Spectral gap of a quantum graph with 13 vertices and 21 wires

The wires are AG, BI, DJ, EG, FM, GK, GL, HJ, HL, IK, JK of length 1; AB, AC, AD, BC, CE, CF, DE, EH, FI, IL of length 2. The Hamiltonian is −d²/dx², with ψ continuous and outgoing slopes that add up to zero at each vertex, so λ₁ = 0. Bound the gap λ₂. How far does it fall when a wire is cut at its midpoint?

Bounds are rounded outwards (lower ones down, upper ones up). Percentages and ratios come from the printed bounds.

Cutting FM disconnects the graph, so rearrangement compares it only with an interval of the same length 31 (Nicaise): λ₂ ≥ π²/961 ≥ 0.0102.

From above, take ψ linear on each wire, with A = −1, B = 2, C = 4, D = −4, E = −3, F = 10, G = −3, H = −4, I = 2, J = −4, K = −2, L = −3, M = 11.

wire | ℓ | ∫ψ′² | ∫ψ | ∫ψ²
AB | 2 | 9/2 | 1 | 2
AC | 2 | 25/2 | 3 | 26/3
AD | 2 | 9/2 | −5 | 14
AG | 1 | 4 | −2 | 13/3
BC | 2 | 2 | 6 | 56/3
BI | 1 | 0 | 2 | 4
CE | 2 | 49/2 | 1 | 26/3
CF | 2 | 18 | 14 | 104
DE | 2 | 1/2 | −7 | 74/3
DJ | 1 | 0 | −4 | 16
EG | 1 | 0 | −3 | 9
EH | 2 | 1/2 | −7 | 74/3
FI | 2 | 32 | 12 | 248/3
FM | 1 | 1 | 21/2 | 331/3
GK | 1 | 1 | −5/2 | 19/3
GL | 1 | 0 | −3 | 9
HJ | 1 | 0 | −4 | 16
HL | 1 | 1 | −7/2 | 37/3
IK | 1 | 16 | 0 | 4/3
IL | 2 | 25/2 | −1 | 14/3
JK | 1 | 4 | −3 | 28/3
all | 31 | 277/2 | 9/2 | 1472/3

With its mean removed, λ₂ ≤ (277/2)/(1472/3 − (9/2)²/31) = 51522/182285 ≤ 0.2827.

On all such functions, ∫ψ′² − 0.27∫ψ² has the diagonal (1.87, 1.55, 1.28, 1.55, 1.87, 1.55, 3.64, 2.14, 2.46, 2.73, 2.73, 2.14, 0.91) and the off-diagonals −1.045 for ℓ = 1 and −0.59 for ℓ = 2. Of its pivots 1.87, 1.36, 0.652, 1.21, 0.732, 0.249, −28.3, 2.26, 2.94, 1.75, 2.63, 1.80, 0.034, one is negative, so these functions' gap exceeds 0.27. The rest of a general ψ vanishes at the vertices, adds its energy without a cross term, and costs at least π²/4. By Cauchy–Schwarz, 1/λ₂ ≤ 1/0.27 + 4/π², so λ₂ ≥ 0.2433. Dividing the wires into equal elements, the same two arguments give:

length | nodes | lower | upper | width/upper | time
1 | 23 | 0.2618 | 0.2690 | 2.7% | 1 ms
1/2 | 54 | 0.2628 | 0.2646 | 0.68% | 3 ms
1/4 | 116 | 0.26304 | 0.26348 | 0.17% | 7 ms
1/8 | 240 | 0.26309 | 0.26321 | 0.046% | 40 ms

On a wire of length ℓ, a solution of energy k² is fixed by its end values, which allows an exact count. The number of levels below k² is Σ⌊kℓ/π⌋ plus the number of negative Gaussian pivots of the vertex matrix with diagonal Σ cot kℓ and off-diagonals −1/sin kℓ.

Here every kℓ is below π, so only the pivots count.

k | pivots, A to M | count
0.51295 | 3.59, 2.61, 1.12, 2.22, 0.917, −1.67, 37.8, 4.25, 5.18, 3.23, 4.81, 3.29, 3.6×10⁻⁶ | 1
0.51296 | 3.59, 2.61, 1.12, 2.22, 0.916, −1.68, 37.8, 4.25, 5.17, 3.23, 4.81, 3.28, −8.6×10⁻⁵ | 2

The count alone gives 0.263117 ≤ λ₂ ≤ 0.263128, and its lower bound is 26 times the first one.

A cut only removes a constraint, so it cannot raise λ₂. The same count is repeated for each wire that lies on a loop.

cut | trial ψ at its vertices | new λ₂ ≥ | new λ₂ ≤ | change of midpoint
FI | 10, 2 | 0.13301 | 0.13302 | −49%
CE | 4, −3 | 0.17908 | 0.17909 | −32%
CF | 4, 10 | 0.14525 | 0.14526 | −45%
AC | −1, 4 | 0.21528 | 0.21529 | −18%
IL | 2, −3 | 0.21792 | 0.21793 | −17%
IK | 2, −2 | 0.19589 | 0.19590 | −26%
AB | −1, 2 | 0.23472 | 0.23473 | −11%
AD | −1, −4 | 0.22815 | 0.22816 | −13%
AG | −1, −3 | 0.23912 | 0.23913 | −9.1%
BC | 2, 4 | 0.25415 | 0.25416 | −3.4%
JK | −4, −2 | 0.23116 | 0.23117 | −12%
DE | −4, −3 | 0.25759 | 0.25760 | −2.1%
EH | −3, −4 | 0.25892 | 0.25893 | −1.6%
GK | −3, −2 | 0.25996 | 0.25997 | −1.2%
HL | −4, −3 | 0.24598 | 0.24600 | −6.5%
BI | 2, 2 | 0.24810 | 0.24811 | −5.7%
DJ | −4, −4 | 0.26079 | 0.26080 | −0.88%
EG | −3, −3 | 0.26032 | 0.26033 | −1.1%
GL | −3, −3 | 0.26226 | 0.26227 | −0.33%
HJ | −4, −4 | 0.26254 | 0.26255 | −0.22%

Among these, the largest fall is 49%, for FI.